The mixture A₆B₄ in a one-dimensional trap, with contact forces

Six bosons A of mass 1 and four bosons B of mass 3 move in ℝ, each with p²/2m + ½mx² (ħ = ω = 1). A pair at distance r has V = 0 for AA, V = −0.25δ(r) for AB and V = −0.25δ(r) for BB. E is the ground-state energy.

Bounds, including those on the pairs' levels, are rounded outwards (lower ones down, upper ones up). The gap and percentages come from the printed numbers.

The total mass is 6 + 12 = 18. Post's identity makes H − 1/2 a sum of pair terms ½wp² + ½kr² + V, with k = mm′/18 and w = (m + m′)²/(18mm′). For gδ(r) the lowest level is η√(wk), where 2Γ(¾ − η/2)/Γ(¼ − η/2) = −γ and γ = g/(w³k)^¼.
pair | number | k | w | √(wk) | γ | η | level ≥
AA | 15 | 1/18 | 2/9 | 0.1111 | 0 | 0.5000 | 0.0555
AB | 24 | 1/6 | 8/27 | 0.2222 | −0.9743 | −0.3124 | −0.0695
BB | 6 | 1/2 | 2/9 | 0.3333 | −0.9186 | −0.2491 | −0.0831
So E ≥ 0.5 + 15 × 0.0555 − 24 × 0.0695 − 6 × 0.0831 = −0.8341.

The internal kinetic energy of A₆ and B₄ can be reshared, since any normalized mix of pᵢ − P/N, pⱼ − P′/N′ and two species' relative momentum is conjugate to r, with P and P′ their total momenta. A share s from N bosons of total mass M gives like pairs w = 4s/M, and n unlike pairs √w = Σ√(s(N − 1)²/Mn) + √((M + M′)²/18MM′n). A gives 0.08 (was 1/3) to AA and 0.92 (was 2/3) to AB; B gives 0.31 (was 1/3) to AB and 0.69 (was 2/3) to BB (20 ms to optimize).
pair | w, rounded down | √(wk) | γ | η | level ≥
AA | 0.08 × 2/3 ≥ 0.053333 | 0.05443 | 0 | 0.5000 | 0.0272
AB | [√(0.92 × 25/144) + √(0.31 × 1/32) + √(1/96)]² ≥ 0.36016 | 0.2450 | −0.8416 | −0.1655 | −0.0406
BB | 0.69 × 1/3 ≥ 0.23000 | 0.3391 | −0.89516 | −0.2232 | −0.0757
Now E ≥ 0.5 + 15 × 0.0272 − 24 × 0.0406 − 6 × 0.0757 = −0.5206.

From above take exp(−½Σar²), with a = 0.064 for AA, 0.31 for AB and 0.97 for BB. A pair has ⟨r²⟩ = (1/2)R and ⟨δ⟩ = 1/√(πR), where R is its resistance in a network of conductances a. Modes within A have stiffness 6 × 0.064 + 4 × 0.31 = 1.624 and within B have stiffness 6 × 0.31 + 4 × 0.97 = 5.74. Energies are rounded up.
pair | R | (1/4)a(1/m + 1/m′) | (1/4)kR | ⟨V⟩ | all such pairs
AA | 2/1.624 ≈ 1.232 | 0.0320 | 0.0172 | 0 | 0.7380
AB | (5/6)/1.624 + (3/4)/5.74 + 1/7.440 ≈ 0.7782 | 0.1034 | 0.0325 | −0.1598 | −0.5736
BB | 2/5.74 ≈ 0.3484 | 0.1617 | 0.0436 | −0.2389 | −0.2016
With the centre of mass, E ≤ 0.4628.

So −0.5206 ≤ E ≤ 0.4628. The gap 0.9834 is 19% of the trial state's Σ|⟨V⟩| = 5.27, and resharing closed 24% of Post's. Gaussians of the unrounded widths overshoot the reshared levels by totals of 0.0124 for AA, 0.6960 for AB and 0.2726 for BB, leaving 0.0024 for the trial state's extra kinetic energy and rounding.

Changing only AB gives:
V for AB | A's share to AB | Post | reshared | upper
0.25δ(r) | 0.68 | 5.557 | 5.700 | 6.617
−0.125δ(r) | 0.82 | 1.719 | 1.830 | 2.257
−0.5δ(r) | 0.982 | −8.971 | −6.961 | −3.978